The one-dimensional exponential model of [He–H–H–H–He]³⁺

Four electrons on a continuous line repel by w(r) = exp(−r/3), in atomic units. Fixed nuclei of charges 2, 1, 1, 1 and 2 at x = −6.5, −2.5, 1.5, 3.5 and 6.5 attract each with v(x) = −2 exp(−|x + 6.5|/3) − exp(−|x + 2.5|/3) − exp(−|x − 1.5|/3) − exp(−|x − 3.5|/3) − 2 exp(−|x − 6.5|/3). E is the lowest singlet, and E′ the second singlet. Nuclear repulsion is not included.

Bounds, including those on v and orbital energies, are rounded outwards (lower ones down, upper ones up). Gaps come from the printed numbers.

Cutting the line at ±14 with Neumann conditions can only lower E, and v ≥ −0.217 outside. With one, two, three or four electrons out there, their repulsion dropped and the rest bounded as below, the energy is at least −5.846 − 0.217 = −6.063, −4.129 − 2 × 0.217 = −4.563, −2.259 − 3 × 0.217 = −2.910 or −4 × 0.217 = −0.868. So a lower bound for |x| < 14 holds on the whole line, up to −6.063.

At the nuclei, v(−6.5) = −2 − exp(−4/3) − exp(−8/3) − exp(−10/3) − 2 exp(−13/3) = −2.395, v(−2.5) = −2 exp(−4/3) − 1 − exp(−4/3) − exp(−2) − 2 exp(−3) = −2.026, v(1.5) = −2 exp(−8/3) − exp(−4/3) − 1 − exp(−2/3) − 2 exp(−5/3) = −2.294, v(3.5) = −2 exp(−10/3) − exp(−2) − exp(−2/3) − 1 − 2 exp(−1) = −2.456 and v(6.5) = −2 exp(−13/3) − exp(−3) − exp(−5/3) − exp(−1) − 2 = −2.633. Inside the cuts, orbitals 1 to 5 have energies of at least −2.259, −2.057, −1.909, −1.783, −1.669. Dropping w gives E ≥ −2 × 2.259 − 2 × 2.057 = −8.632.

A preliminary trial state gives E ≤ −7.08. Bazley's inequality w ≥ P[P(w + c)⁻¹P]⁻¹P − c holds for any projection P and shift c > 0. If P keeps the orbital products with energy under the cutoff −7.08 + 6c, all others stay at or above −7.08, and a finite matrix gives the bound. Projected singly, the pairs in the orbitals (1,1,2,2), even or odd under exchange, would trade means for harmonic means:
pair | number | ⟨w⟩ | 1/⟨1/(w + 0.02)⟩ − 0.02
(1,1) even | 1 | 0.605 | 0.507
(1,2) odd | 3 | 0.510 − 0.149 ≈ 0.361 | 0.300
(1,2) even | 1 | 0.510 + 0.149 ≈ 0.659 | 0.561
(2,2) even | 1 | 0.498 | 0.336
First order is about −8.632 + 0.605 + 3 × 0.361 + 0.659 + 0.498 ≈ −5.787. The cutoff −6.96 keeps 144 singlets and gives −7.099. The best trial state's main configurations in the first eight orbitals have these uncertified weights.
orbitals | energy | in that matrix's lowest state | in the best trial state
(1,1,3,3) | −2 × 2.259 − 2 × 1.909 = −8.336 | 0.3644 | 0.3634
(1,1,2,3) | −2 × 2.259 − 2.057 − 1.909 = −8.484 | 0.2235 | 0.2164
(1,1,3,4) | −2 × 2.259 − 1.909 − 1.783 = −8.210 | 0.1088 | 0.1113
(2,2,3,3) | −2 × 2.057 − 2 × 1.909 = −7.932 | 0.0476 | 0.0489
(1,2,3,4) | −2.259 − 2.057 − 1.909 − 1.783 = −8.008 | 0.0409 | 0.0392
(1,1,3,5) | −2 × 2.259 − 1.909 − 1.669 = −8.096 | 0.0352 | 0.0378
(1,1,4,5) | −2 × 2.259 − 1.783 − 1.669 = −7.970 | 0.0304 | 0.0312
all others | – | 0.1492 | 0.1518

Rayleigh–Ritz with walls at ±14 gives upper bounds, and gaps are relative to w's effect, 1.54.
c | cutoff | Neumann states | lower | upper | gap | time
0.02 | −6.96 | 144 | −7.0984 | −7.0925 | 0.38% | 0.21 s
0.15 | −6.18 | 449 | −7.0963 | −7.0947 | 0.10% | 0.32 s
0.3 | −5.28 | 1283 | −7.09573 | −7.09494 | 0.051% | 1.7 s
So −7.09573 ≤ E ≤ −7.09494. Removing electrons in turn (the least spin is lowest, by Lieb–Mattis) leaves [He–H–H–H–He]⁴⁺ in [−5.84542, −5.84524], costing 1.24952 to 1.25049, then [He–H–H–H–He]⁵⁺ in [−4.12828, −4.12826], costing 1.71696 to 1.71716, then [He–H–H–H–He]⁶⁺ in [−2.25860, −2.25859], costing 1.86966 to 1.86969.

The same method encloses the other state.
state | bound without w (inside the cuts) | main orbitals and weight | lower | upper | minus E
second singlet | −8.484 | (1,1,2,3), 39% | −7.0201 | −7.0188 | [0.07484, 0.07693]

Moving the five nuclei gives:
spacings | nuclear repulsion | that plus E | E′ − E
3, 3, 1, 2 | 4.7808 | [−3.9755, −3.9740] | [0.1593, 0.1637]
3.5, 3.5, 1.5, 2.5 | 3.7040 | [−4.1092, −4.1076] | [0.1046, 0.1084]
4, 4, 2, 3 | 2.915438 | [−4.18030, −4.17950] | [0.07484, 0.07693]
4.5, 4.5, 2.5, 3.5 | 2.3246 | [−4.2224, −4.2209] | [0.0531, 0.0570]
5.5, 5.5, 3.5, 4.5 | 1.5224 | [−4.2602, −4.2586] | [0.0240, 0.0306]
The total falls at each step outwards.